The three lowest ¹D levels of Li⁺, with the nucleus screened at κ = 0.004

Two electrons move in continuous space around a fixed nucleus of charge 3. In atomic units,
H = p₁²/2 + p₂²/2 − 3exp(−0.004r₁)/r₁ − 3exp(−0.004r₂)/r₂ + 1/r₁₂.
The ¹D sector has L = 2, even parity and symmetry in the positions of 1 and 2. Its continuum starts at E∞, the screened 1s energy of Li²⁺. Enclose its lowest levels E₁ ≤ E₂ ≤ E₃, relative to the binding energies Bₖ = E∞ − Eₖ, taking the bound on E₄ from a homotopy.

Bounds and the final ranges are rounded outwards (lower ends down, upper ends up), but Ritz values along the path to the nearest. Gaps, shortfalls and margins come from the printed numbers, unless stated otherwise.

The start. Dropping 1/r₁₂ leaves H(0), two electrons in −3exp(−0.004r)/r. Counting nodes in interval arithmetic gives −4.488011990 ≤ E∞ ≤ −4.488011989. Every other orbital lies above −1.2, and twice that exceeds E∞, so below E∞ one electron stays in 1s. Screening raises a level by between 0 and 0.012:
orbital | Coulomb | screened ≥ | Coulomb + 0.012
3d | −0.500000 | −0.488085 | −0.488000
4d | −0.281250 | −0.269418 | −0.269250
5d | −0.180000 | −0.168273 | −0.168000
6d | −0.125000 | −0.113402 | −0.113000
7d | −0.091837 | −0.080383 | −0.079837
8d | −0.070313 | −0.059026 | −0.058313
9d | −0.055556 | −0.044455 | −0.043556
10d | −0.045000 | −0.034104 | −0.033000
11d | −0.037190 | −0.026512 | −0.025190
12d | −0.031250 | −0.020803 | −0.019250
13d | −0.026627 | −0.016431 | −0.014627
Adding E∞, the lowest ¹D levels of H(0) are at least −4.97610 (1s3d), −4.75743 (1s4d), −4.65629 (1s5d), −4.60142 (1s6d), −4.56840 (1s7d), −4.54704 (1s8d), −4.53247 (1s9d), −4.52212 (1s10d), −4.51453 (1s11d), −4.50882 (1s12d) and −4.50445 (1s13d).

The homotopy. H(t) = H(0) + t/r₁₂ increases with t, so a lower bound on a level holds for all later t. Each step picks a t at which level j is still under the known bound ρ on level j + 1, and bounds level j by Temple's inequality, Eⱼ ≥ ⟨H⟩ − σ²/(ρ − ⟨H⟩), for a function of 183 terms with variance σ². It starts from H(0)'s level 11, and rounds each bound down:
t | known | ⟨H(t)⟩ | σ² | new
0.21 | E₁₁ ≥ −4.50445 | −4.504698 | 5.78e-8 | E₁₀ ≥ −4.50494
0.405 | E₁₀ ≥ −4.50494 | −4.505347 | 1.764e-7 | E₉ ≥ −4.50579
0.59 | E₉ ≥ −4.50579 | −4.506405 | 3.16e-7 | E₈ ≥ −4.50692
0.78 | E₈ ≥ −4.50692 | −4.507632 | 4.64e-7 | E₇ ≥ −4.50829
0.975 | E₇ ≥ −4.50829 | −4.509093 | 6.03e-7 | E₆ ≥ −4.50985
1 | E₆ ≥ −4.50985 | −4.517626 | 1.03e-6 | E₅ ≥ −4.51776
1 | E₅ ≥ −4.51776 | −4.529747 | 2.99e-5 | E₄ ≥ −4.53225
So the index falls from 11 to 4, and that level's Ritz value at t = 1 is −4.53218.

The lowest Ritz values along the path, in the homotopy's space of 183 terms:
t | E₁ | E₂ | E₃ | E₄ | E₅
0 | −4.97610 | −4.75743 | −4.65628 | −4.60141 | −4.56839
0.25 | −4.89621 | −4.71250 | −4.62755 | −4.58147 | −4.55377
0.5 | −4.82338 | −4.67154 | −4.60134 | −4.56330 | −4.54044
0.75 | −4.75749 | −4.63449 | −4.57765 | −4.54687 | −4.52840
1 | −4.69853 | −4.60133 | −4.55645 | −4.53218 | −4.51765

Temple and Lehmann. Take the bound on E₄ as ρ = −4.53225. No level lies between E₃ and ρ, so (H − E₃)(H + 4.53225) ≥ 0. Any ψ with ⟨H⟩ < −4.53225 and variance σ² then gives E₃ ≥ ⟨H⟩ − σ²/(−4.53225 − ⟨H⟩). Temple's bound uses the third Rayleigh–Ritz function, and Lehmann's the function that maximizes the right-hand side, among
ψ = [w₂²P(Ω) + w₁w₂P(Ω − 2) + w₁²P(Ω − 4)] exp(−3r₁ − 0.31r₂) + [w₂²P(Ω − 2) + w₁w₂P(Ω − 3)] exp(−3r₁ − 3r₂) + (1 ↔ 2),
where wⱼ = xⱼ + iyⱼ, and each P(n) is any polynomial of degree n in r₁, r₂, r₁₂ (absent for n < 0). The table gives the Ritz upper bound, that function's variance, the two lower bounds, and the gap from Lehmann to Ritz.
Ω | terms | Ritz | σ² | Temple | Lehmann | gap/B₃ | seconds
1 | 4 | −0.115 | 6.78 | – | – | – | 0.06
2 | 12 | −4.5493 | 3.51e-4 | −4.570 | −4.5592 | 0.14 | 0.2
3 | 29 | −4.5546 | 5.03e-4 | −4.578 | −4.5569 | 0.034 | 0.5
4 | 59 | −4.55619 | 2.50e-4 | −4.567 | −4.55684 | 0.0095 | 1
5 | 107 | −4.55643 | 4.96e-5 | −4.5585 | −4.55661 | 0.0026 | 3
6 | 177 | −4.556452 | 7.64e-6 | −4.55677 | −4.556520 | 9.9e-4 | 6
Up to Ω = 1 the Ritz value exceeds −4.53225, so no lower bound is given. Interval arithmetic certifies −4.556520 ≤ E₃ ≤ −4.556452, and the upper bound gives the scale B₃ ≈ 0.06844.

A certificate of 10 terms:
ψ = (1 − 0.64r₂ − 0.0041r₁₂ + 0.098r₂² + 0.00078r₂r₁₂ − 0.004r₂³ − 0.000033r₂²r₁₂ − 0.000000011r₁r₂r₁₂) w₂² exp(−3r₁ − 0.31r₂) + (−3.2r₂ + 0.47r₁₂) w₂² exp(−3r₁ − 3r₂) + (1 ↔ 2)
has ⟨H⟩ ≈ −4.541820 and σ² ≈ 1.4452e-4. Subtracting 1.4452e-4/0.00957 gives E₃ ≥ −4.55693, which is 0.0070 B₃ short of the upper bound. Refitting without each term in turn, with unrounded coefficients, multiplies the shortfall by 1.2, 1.6, 1.0, 2.7, 1.1, 4.7, 1.1, 1.0, 1.1, 1.0.

Where the slack in E₃ is. By quadrature, each range of the larger distance holds these shares of the Ritz function's probability and variance:
max(r₁, r₂) | probability at Ω = 5 | σ² at Ω = 2 | σ² at Ω = 5
below 0.2 | < 0.1% | 0.1% | 2.2%
0.2 to 2 | 0.6% | 40.0% | 67.6%
2 to 20 | 64.9% | 52.3% | 25.6%
20 to 40 | 34.5% | 7.3% | 3.1%
above 40 | < 0.1% | 0.3% | 1.5%

Level 2. The lower bound on E₃, rounded down, now serves as ρ = −4.5566, with
ψ = [w₂²P(Ω) + w₁w₂P(Ω − 2) + w₁²P(Ω − 4)] exp(−3r₁ − 0.65r₂) + [w₂²P(Ω − 2) + w₁w₂P(Ω − 3)] exp(−3r₁ − 3r₂) + (1 ↔ 2).
Ω | terms | Ritz | σ² | Temple | Lehmann | gap/B₂ | seconds
1 | 4 | −4.577 | 0.00837 | −4.99 | −4.71 | 1.2 | 0.05
2 | 12 | −4.598 | 0.00147 | −4.634 | −4.618 | 0.18 | 0.2
3 | 29 | −4.60114 | 3.29e-4 | −4.6086 | −4.6044 | 0.029 | 0.5
4 | 59 | −4.60132 | 3.47e-5 | −4.60210 | −4.60168 | 0.0032 | 1
5 | 107 | −4.6013336 | 2.99e-6 | −4.601401 | −4.601364 | 2.7e-4 | 3
6 | 177 | −4.6013340 | 1.93e-7 | −4.6013384 | −4.6013361 | 1.9e-5 | 7
So −4.6013361 ≤ E₂ ≤ −4.6013340, and the upper bound gives the scale B₂ ≈ 0.1133.

A certificate of 9 terms:
ψ = (1 + 0.016r₁₂ − 0.032r₁r₂ + 0.032r₁r₁₂ − 0.0012r₁₂² − 0.0049r₂³ + 0.0024r₁r₂² − 0.0024r₁r₁₂²) w₂² exp(−3r₁ − 0.65r₂) + (0.74r₁₂) w₂² exp(−3r₁ − 3r₂) + (1 ↔ 2)
has ⟨H⟩ ≈ −4.60084 and σ² ≈ 2.84e-4. Subtracting 2.84e-4/0.04424 gives E₂ ≥ −4.6073, which is 0.053 B₂ short of the upper bound. Refitted without each term in turn, the shortfall grows by factors of 10, 1.2, 1.3, 1.3, 1.1, 17, 1.2, 1.2, 1.4.

What mattered for E₂. With the space at Ω = 5 restricted in one way at a time, the unrounded bounds lie this far from the unrounded Ritz value at Ω = 6, in units of B₂:
restriction | terms | Ritz above | Lehmann below
full space | 107 | 3.8e-6 | 2.6e-4
without exp(−3r₁ − 3r₂) | 80 | 4.9e-5 | 0.0096
no r₁₂ in P | 48 | 4.8e-4 | 0.029
even powers of r₁₂ in P | 68 | 6.1e-5 | 0.016
P linear in r₁₂ | 78 | 1.1e-5 | 0.0033
P quadratic in r₁₂ | 95 | 4.0e-6 | 4.8e-4
only the factor w₂² | 76 | 5.5e-5 | 0.0054

Level 1. The lower bound on E₂, rounded down, now serves as ρ = −4.6014, with
ψ = [w₂²P(Ω) + w₁w₂P(Ω − 2) + w₁²P(Ω − 4)] exp(−3r₁ − 1.1r₂) + [w₂²P(Ω − 2) + w₁w₂P(Ω − 3)] exp(−3r₁ − 3r₂) + (1 ↔ 2).
Ω | terms | Ritz | σ² | Temple | Lehmann | gap/B₁ | seconds
0 | 1 | −4.6037 | 0.0577 | −30 | −30 | 120 | 0.04
1 | 4 | −4.6814 | 0.0104 | −4.82 | −4.757 | 0.36 | 0.05
2 | 12 | −4.6958 | 0.00353 | −4.734 | −4.7042 | 0.040 | 0.2
3 | 29 | −4.69822 | 6.62e-4 | −4.7051 | −4.69918 | 0.0046 | 0.5
4 | 59 | −4.698502 | 8.28e-5 | −4.69936 | −4.698578 | 3.6e-4 | 1
5 | 107 | −4.6985261 | 7.43e-6 | −4.698603 | −4.6985318 | 2.7e-5 | 3
6 | 177 | −4.69852775 | 5.70e-7 | −4.6985337 | −4.69852820 | 2.1e-6 | 6
At Ω = 2, by the unrounded values, Lehmann gives up about 0.0021 in ⟨H⟩ to cut σ² from 0.00353 to 9.59e-4. So −4.69852820 ≤ E₁ ≤ −4.69852775, and the upper bound gives the scale B₁ ≈ 0.2105.

A certificate of 8 terms:
ψ = (r₂ − 0.2r₂² − 0.061r₁r₂ + 0.0068r₂r₁₂ + 0.06r₁r₁₂ + 0.048r₂³) w₂² exp(−3r₁ − 1.1r₂) + (0.58 + 0.6r₁₂) w₂² exp(−3r₁ − 3r₂) + (1 ↔ 2)
has ⟨H⟩ ≈ −4.69783 and σ² ≈ 3.84e-4. Subtracting 3.84e-4/0.09643 gives E₁ ≥ −4.7019, which is 0.016 B₁ short of the upper bound. Refitted without each term in turn, the shortfall grows by factors of 16, 3.2, 1.9, 1.3, 1.9, 6.6, 1.8, 1.7.

Uncertified moments of three trial functions for E₁, where a cusp is the mean logarithmic slope of ψ at contact:
function | Ritz, Ω = 2 | Lehmann, Ω = 2 | Ritz, Ω = 6
⟨r₁⟩ = ⟨r₂⟩ | 2.691 | 2.539 | 2.873
⟨r₁₂⟩ | 4.910 | 4.609 | 5.274
⟨1/r₁₂⟩ | 0.2330 | 0.2479 | 0.2221
cusp in r₁ (Kato's value: −3) | −2.998 | −2.999 | −3.000

What the starting level buys:
start at t = 0 | steps in t | E₄ ≥ | margin over E₃'s upper bound, in B₃
E₄ ≥ −4.60142 | none | −4.60142 | too low
E₅ ≥ −4.5684 | 0.41 | −4.57058 | too low
E₆ ≥ −4.54704 | 0.36, 0.7 | −4.5512 | 0.077
E₇ ≥ −4.53247 | 0.315, 0.615, 0.915 | −4.53815 | 0.27
E₈ ≥ −4.52212 | 0.28, 0.545, 0.81, 1 | −4.53244 | 0.35
E₉ ≥ −4.51453 | 0.255, 0.49, 0.725, 0.965, 1 | −4.5323 | 0.35
E₁₀ ≥ −4.50882 | 0.23, 0.445, 0.655, 0.865, 1, 1 | −4.53226 | 0.35
E₁₁ ≥ −4.50445 | 0.21, 0.405, 0.59, 0.78, 0.975, 1, 1 | −4.53225 | 0.35

What follows. One unit of energy is about 27.211 eV, and the approximate values come from the lower ends. The last 2 columns show how far each lower bound falls short of the best upper one, divided by that level's scale.
k | Bₖ | ≈ Bₖ in eV | H(0) | Lehmann
1 | 0.21051576 to 0.21051622 | 5.73 | 1.3 | 2.1e-6
2 | 0.1133220 to 0.1133242 | 3.08 | 1.4 | 1.9e-5
3 | 0.068440 to 0.068509 | 1.86 | 1.5 | 9.9e-4
The fourth ¹D level is bound by at most 0.045.